A spin glass with local fields on the triangular lattice, repeating every 20 sites

The infinite triangular lattice consists of the integer points (x, y), with metric R² = x² + xy + y². Spins σ = ±1 have H = −Σ J σσ′ − Σ η σ, with bonds on the pairs at R² = 1. The couplings have periods (5,0) and (0,4). Counting x from 0 along each row, the rows y = 0 to 3 of a cell are abcde, fghij, klmno, pqrst. Two letters name a bond, which may cross into the next cell. Unless listed, J = 1 and η = 0.

Sample 1: J = −1 on de, ds, dt, ej, fk, ij, mn, ns, ot; η = −1 on n, r; η = 1 on e, h; η = −2 on a; η = 2 on f, o.
Sample 2: J = −1 on ab, bg, cg, ch, dh, fk, hm, ns; η = −1 on a, i, m; η = −2 on t; η = 2 on c, h, k, s.
Sample 3: J = −1 on ap, ej, ep, et, fg, fj, fk, gk, hi, hl, hm, im, jo, lm; η = −1 on j; η = 1 on c, g, o, r; η = 2 on h.
Sample 4: J = −1 on br, cs, ds, ej, fk, gk, gl, jo, mn, mq, pq; η = −1 on a, f; η = 1 on c, g, h; η = −2 on t; η = 2 on j.

Bound each sample's ground-state energy per cell, E₀, over all configurations of the infinite lattice.

Per cell, E = −S + 2W, where S is the sum of the strengths |J| and |η|, and W is that sum over the broken (positive) terms. A loop with a negative product of J, or a path [a…b] with a negative product of J and its two end fields, must break one of these terms. If such loops and paths are weighted so that those through each term add to at most its strength, their total weight is at most W. Those tried here repeat no letter, paths have at most 6 terms, and loops must close in the infinite lattice.

Sample 1 has S = 70. Its shortest candidates have 3 terms ([ae], [af], [no], aej, cds, dei, fgk, fko, ijn, imn, kot, mnr, nos, nrs, ost), and the best weights give W ≥ 9. Breaking ae, af, cd, de, fk, in, no, nr, ot in every cell would pay for these, but gives ajep no break. Allowing up to 4, 5 terms (57, 188 candidates) gives 25/2, 13.
The certificate puts weight 1 on aej, dei, fgk, kot, mnr, [af], [no], cdts, [ape], [fbr], chdsr, fjnso, [hijo]. So E₀ ≥ −70 + 2·13 = −44.
Setting σ = +1 on the whole cell breaks de, ds, dt, ej, fk, ij, mn, ns, ot, a, n, r (a single letter is a field), so W = 13 and E₀ = −44. The shortest loops and paths proved 69% of W. A ground state can break terms with spare strength only at zero density, and here these are ab, aq, bc, bg, bq, cg, et, gh, gl, hl, hm, im, in, kl, kp, lm, lp, lq, mq, pq, pt, qr.

Sample 2 has S = 73. Its shortest candidates have 3 terms ([ch], [hi], [kt], [st], abf, abq, bfg, dhi, fgk, fko, him, hlm, nos, nrs), and the best weights give W ≥ 9. Breaking aq, bf, ch, fk, hi, hl, kt, ns, st in every cell would pay for these, but gives abqp no break. Allowing up to 4, 5 terms (51, 213 candidates) gives 25/2, 13.
The certificate puts weight 1 on nos, [ch], [st], [apk]; 1/2 on dhi, fko, [kt], abrq, bcgf, deih, ghml, hlqm, [cgh], [cdi], [hlm], [mrs], afgbq, abqpe, bfokg, fjotk, [imrs], [klpt]. So E₀ ≥ −73 + 2·13 = −47.
Setting σ = +1 on the whole cell breaks ab, bg, cg, ch, dh, fk, hm, ns, a, i, m, t, so W = 13 and E₀ = −47. The shortest loops and paths proved 69% of W.

Sample 3 has S = 67. Its shortest candidates have 3 terms (aej, afj, apq, bfg, det, dhi, eij, fgk, fko, ghl, gkl, him, hlm, imn, jno, lmq), and the best weights give W ≥ 11. Breaking aj, ap, de, dh, ei, fg, fo, gl, im, jn, lm in every cell would pay for these, but gives aepq no break. Allowing up to 4, 5, 6 terms (49, 150, 524 candidates) gives 13, 94/7, 14.
The certificate puts weight 1 on afj, apq, bfg, eij, ghl, imn, jno, cdih, dets, fkpto, abqlpe, [crqmh], [gktdh], [oklmr]. So E₀ ≥ −67 + 2·14 = −39.
Setting σ = −1 only on j, k, l, p breaks aj, et, fg, gl, hi, hm, ij, im, jn, ko, kt, lq, pq, pt, so W = 14 and E₀ = −39. The shortest loops and paths proved 79% of W. Strength is spare on bc, br, cg, cs, nr, ns, os, rs, j.

Sample 4 has S = 69. Its shortest candidates have 3 terms ([aj], [fg], [fj], aej, apq, bcr, bqr, crs, dst, eij, fjo, fko, ghl, imn, jno, lmq, lpq, mnr, mqr), and the best weights give W ≥ 12. Breaking aj, bq, cr, ds, ej, fo, gh, jn, mn, mq, pq, f in every cell would pay for these, but gives abrq no break. Allowing up to 4, 5, 6 terms (59, 196, 711 candidates) gives 13, 59/4, 15.
The certificate puts weight 1 on fko, [fj], depts; 1/2 on apq, aej, bqr, bcr, crs, eij, ghl, imn, lpq, lmq, mqr, mnr, ghml, ijon, jnso, [abg], [hdt], cgklh, cdtos, [afgc], [hiet], [jnot], [cbaet], [gkpaj]. So E₀ ≥ −69 + 2·15 = −39.
Setting σ = +1 on the whole cell breaks br, cs, ds, ej, fk, gk, gl, jo, mn, mq, pq, a, f, t, so W = 15 and E₀ = −39. The shortest loops and paths proved 80% of W. Strength is spare on af, aq, bf, bg, bq, cd, ch, dh, di, fg, hi, hm, im, kl, kp, kt, lp, nr, ns, rs.

All this took 5 s.